Band bottom of a rhombohedral array of antidots with space group R3̄m

A particle in the infinite continuum has H = −∇²/(4π²) + V. The cell is spanned by two unit vectors 120° apart and a perpendicular one of length 3, with extra translations (2/3, 1/3, 1/3) and (1/3, 2/3, 2/3). With centres in fractional coordinates, V = 5 in balls of radius 0.2 centred at (0, 0, 7/30) and (0, 0, 23/30); and V = 0 elsewhere. Bound its least energy E₀.

Bounds are rounded outwards (lower ones down, upper ones up), and each term in a sum's upper bound is rounded up. Percentage widths come from the printed numbers.

The balls fill f = 6×(4π/3)×0.2³/(3×√3/2) ≈ 0.077389 of the cell. So ⟨V⟩ ≈ 0.3869, its variance is σ² ≈ 1.785, and 0 ≤ E₀ ≤ 0.387. Wave vectors are listed in the reciprocal basis, so exp(2πi G·r) is periodic for integers G = (h, j, l) with j + l − h divisible by 3, and |G|² = (4/3)[h² + hj + j² + (1/12)l²]. The ground state is periodic, and every wave but the constant has kinetic energy t = |G|² ≥ 1. Temple's bound is ⟨V⟩ − σ²/(1 − ⟨V⟩) ≥ −2.53, no better than min V. Capping all those t at 1 lowers H to 1 + V minus the projector on the constant. So E is a lower bound if 1 + V − E is positive, with harmonic mean at least 1. At E = 0.065 that mean is 1/(0.077389/5.935 + 0.922611/0.935) ≈ 1.0002.

The Fourier coefficients are V(G) = V f F S, where F = 3(sin x − x cos x)/x³ at x = 2π|G| × radius, and S is the mean of exp(−2πi G·r) over the centres. Let w sum |V(G)|² over a set of equivalent G, so that by Parseval the w total σ². Off the constant, H ≥ t, so by the Schur complement any E below 1 with Σ w/(t − E) ≤ ⟨V⟩ − E is a lower bound. Try E = −0.163, with F and w calculated from unrounded values:

G | count | t | x | F | S | w | w/(t + 0.163) ≤
(0, 0, 3) | 2 | 1 | 1.26 | 0.851 | −0.309 | 0.0207 | 0.0178
(1, 0, 1) | 6 | 13/9 | 1.51 | 0.790 | 0.105 | 0.00612 | 0.0039
(0, 1, 2) | 6 | 16/9 | 1.68 | 0.746 | −0.978 | 0.4783 | 0.2465
(1, 0, 4) | 6 | 28/9 | 2.22 | 0.587 | 0.914 | 0.2588 | 0.0791
(1, 1, 0) | 6 | 4 | 2.51 | 0.495 | 1 | 0.2204 | 0.0530
(0, 0, 6) | 2 | 4 | 2.51 | 0.495 | −0.809 | 0.0481 | 0.0116
(0, 1, 5) | 6 | 37/9 | 2.55 | 0.484 | 0.5 | 0.0527 | 0.0124
(1, 1, 3) | 12 | 5 | 2.81 | 0.403 | −0.309 | 0.0279 | 0.0055

The remaining 0.672, or 38% of σ², has t ≥ 49/9 and adds at most 0.1199. The total, 0.5497, is under ⟨V⟩ − E ≥ 0.5499, so E₀ ≥ −0.163, which is worse than 0.065, and even than min V.

Now keep all waves below t = Λ, and write [g] for a function's matrix in them. Schur's bound subtracts ([V²] − [V]²)/(Λ − E) from [V]. Capping the kinetic energy at Λ replaces [V] by [1/(Λ + V − E)]⁻¹ − Λ + E, since a positive g is at least [1/g]⁻¹. Either way, E is a lower bound if t plus that matrix has no eigenvalue below E.

waves | Λ | Ritz (upper) | Schur | capped | width/(⟨V⟩ − E₀) | time
1 | 1 | 0.39 | −0.68 | 0.06 | 149% | 3 ms
15 | 28/9 | 0.210 | −0.023 | 0.131 | 36% | 3 ms
53 | 52/9 | 0.174 | 0.137 | 0.149 | 11% | 6 ms
139 | 12 | 0.170 | 0.154 | 0.158 | 5.4% | 23 ms
405 | 208/9 | 0.1667 | 0.1620 | 0.1625 | 1.9% | 0.2 s
1009 | 385/9 | 0.1660 | 0.1639 | 0.1640 | 0.91% | 2.1 s

So 0.1640 ≤ E₀ ≤ 0.1660. The table's percentages take ⟨V⟩ − E₀ as 0.2209. From 139 waves on, the width falls about as Λ^−1.4. The Ritz state has kinetic energy 0.093, and 1.5% of its weight in the balls, which fill 7.7%.

Second-order perturbation theory has Σw/t ≈ 0.0207 + 0.0042 + 0.2690 + 0.0832 + 0.0551 + 0.0120 + 0.0128 + 0.0056, plus at most 0.1235. Its energy, in [−0.200, −0.075], is provably too low.

At other strengths:

V scaled by | ⟨V⟩ | capped, one wave | E₀ from 405 waves
−1 | −0.387 | −4.095 | [−1.935, −1.883]
0.25 | 0.097 | 0.043 | [0.0720, 0.0727]
1 | 0.387 | 0.065 | [0.1625, 0.1667]
4 | 1.548 | 0.073 | [0.241, 0.259]